Band bottom of a hexagonal array of antidots with space group P3̄m1

A particle in the infinite continuum has H = −∇²/(4π²) + V. The cell is spanned by two unit vectors 120° apart and a perpendicular one of length 1.6. With centres in fractional coordinates, V = 0.8 in balls of radius 0.32 centred at (1/3, 2/3, 0.3) and (2/3, 1/3, 0.7); and V = 0 elsewhere. Bound its least energy E₀.

Bounds are rounded outwards (lower ones down, upper ones up), and each term in a sum's upper bound is rounded up. Percentage widths come from the printed numbers.

The balls fill f = 2×(4π/3)×0.32³/(1.6×√3/2) ≈ 0.198115 of the cell. So ⟨V⟩ ≈ 0.158492, its variance is σ² ≈ 0.10167, and 0 ≤ E₀ ≤ 0.1585. Wave vectors are listed in the reciprocal basis, so exp(2πi G·r) is periodic for integers G = (h, j, l), and |G|² = (4/3)[h² + hj + j² + (75/256)l²]. The ground state is periodic, and every wave but the constant has kinetic energy t = |G|² ≥ 0.390625. Temple's bound is ⟨V⟩ − σ²/(0.390625 − ⟨V⟩) ≥ −0.280, no better than min V. Capping all those t at 0.390625 lowers H to 0.390625 + V minus 0.390625 times the projector on the constant. So E is a lower bound if 0.390625 + V − E is positive, with harmonic mean at least 0.390625. At E = 0.0544 that mean is 1/(0.198115/1.136225 + 0.801885/0.336225) ≈ 0.39073.

The Fourier coefficients are V(G) = V f F S, where F = 3(sin x − x cos x)/x³ at x = 2π|G| × radius, and S is the mean of exp(−2πi G·r) over the centres. Let w sum |V(G)|² over a set of equivalent G, so that by Parseval the w total σ². Off the constant, H ≥ t, so by the Schur complement any E below 0.390625 with Σ w/(t − E) ≤ ⟨V⟩ − E is a lower bound. Try E = 0.0952, with F and w calculated from unrounded values:

G | count | t | x | F | S | w | w/(t − 0.0952) ≤
(0, 0, 1) | 2 | 25/64 | 1.26 | 0.851 | −0.309 | 0.003472 | 0.01176
(1, 0, 0) | 6 | 4/3 | 2.32 | 0.555 | −0.5 | 0.01161 | 0.00938
(0, 0, 2) | 2 | 1.5625 | 2.51 | 0.495 | −0.809 | 0.008067 | 0.00550
(1, 0, 1) | 6 | 331/192 | 2.64 | 0.456 | −0.669 | 0.01402 | 0.00861
(0, 1, 1) | 6 | 331/192 | 2.64 | 0.456 | 0.978 | 0.02996 | 0.01840
(1, 0, 2) | 6 | 139/48 | 3.42 | 0.226 | 0.914 | 0.006402 | 0.00229
(0, 1, 2) | 6 | 139/48 | 3.42 | 0.226 | −0.105 | 8.38×10⁻⁵ | 0.00003
(0, 0, 3) | 2 | 225/64 | 3.77 | 0.138 | 0.809 | 0.000625 | 0.00019

The remaining 0.02743, or 27% of σ², has t ≥ 4 and adds at most 0.00703. The total, 0.06319, is under ⟨V⟩ − E ≥ 0.06329, so E₀ ≥ 0.0952, which beats 0.0544.

Now keep all waves below t = Λ, and write [g] for a function's matrix in them. Schur's bound subtracts ([V²] − [V]²)/(Λ − E) from [V]. Capping the kinetic energy at Λ replaces [V] by [1/(Λ + V − E)]⁻¹ − Λ + E, since a positive g is at least [1/g]⁻¹. Either way, E is a lower bound if t plus that matrix has no eigenvalue below E.

waves | Λ | Ritz (upper) | Schur | capped | width/(⟨V⟩ − E₀) | time
1 | 0.391 | 0.16 | −0.07 | 0.05 | 265% | 4 ms
23 | 2.90 | 0.1192 | 0.1108 | 0.1119 | 18% | 6 ms
43 | 4.39 | 0.1183 | 0.1133 | 0.1139 | 11% | 8 ms
135 | 8.85 | 0.1177 | 0.1158 | 0.1158 | 4.6% | 37 ms
391 | 52/3 | 0.11718 | 0.11652 | 0.11653 | 1.6% | 0.2 s
989 | 31.1 | 0.11703 | 0.11676 | 0.11677 | 0.63% | 2.9 s

So 0.11677 ≤ E₀ ≤ 0.11703. The table's percentages take ⟨V⟩ − E₀ as 0.041462. From 135 waves on, the width falls about as Λ^−1.6. The Ritz state has kinetic energy 0.032, and 11% of its weight in the balls, which fill 20%.

Second-order perturbation theory has Σw/t ≈ 0.00889 + 0.00871 + 0.00516 + 0.00813 + 0.01738 + 0.00221 + 0.00003 + 0.00018, plus at most 0.00686. Its energy, in [0.1009, 0.1079], is provably too low.

At other strengths:

V scaled by | ⟨V⟩ | capped, one wave | E₀ from 391 waves
−1 | −0.1585 | −0.5269 | [−0.2246, −0.2233]
0.25 | 0.0396 | 0.0274 | [0.03649, 0.03655]
1 | 0.1585 | 0.0544 | [0.11653, 0.11718]
4 | 0.6340 | 0.0703 | [0.2502, 0.2552]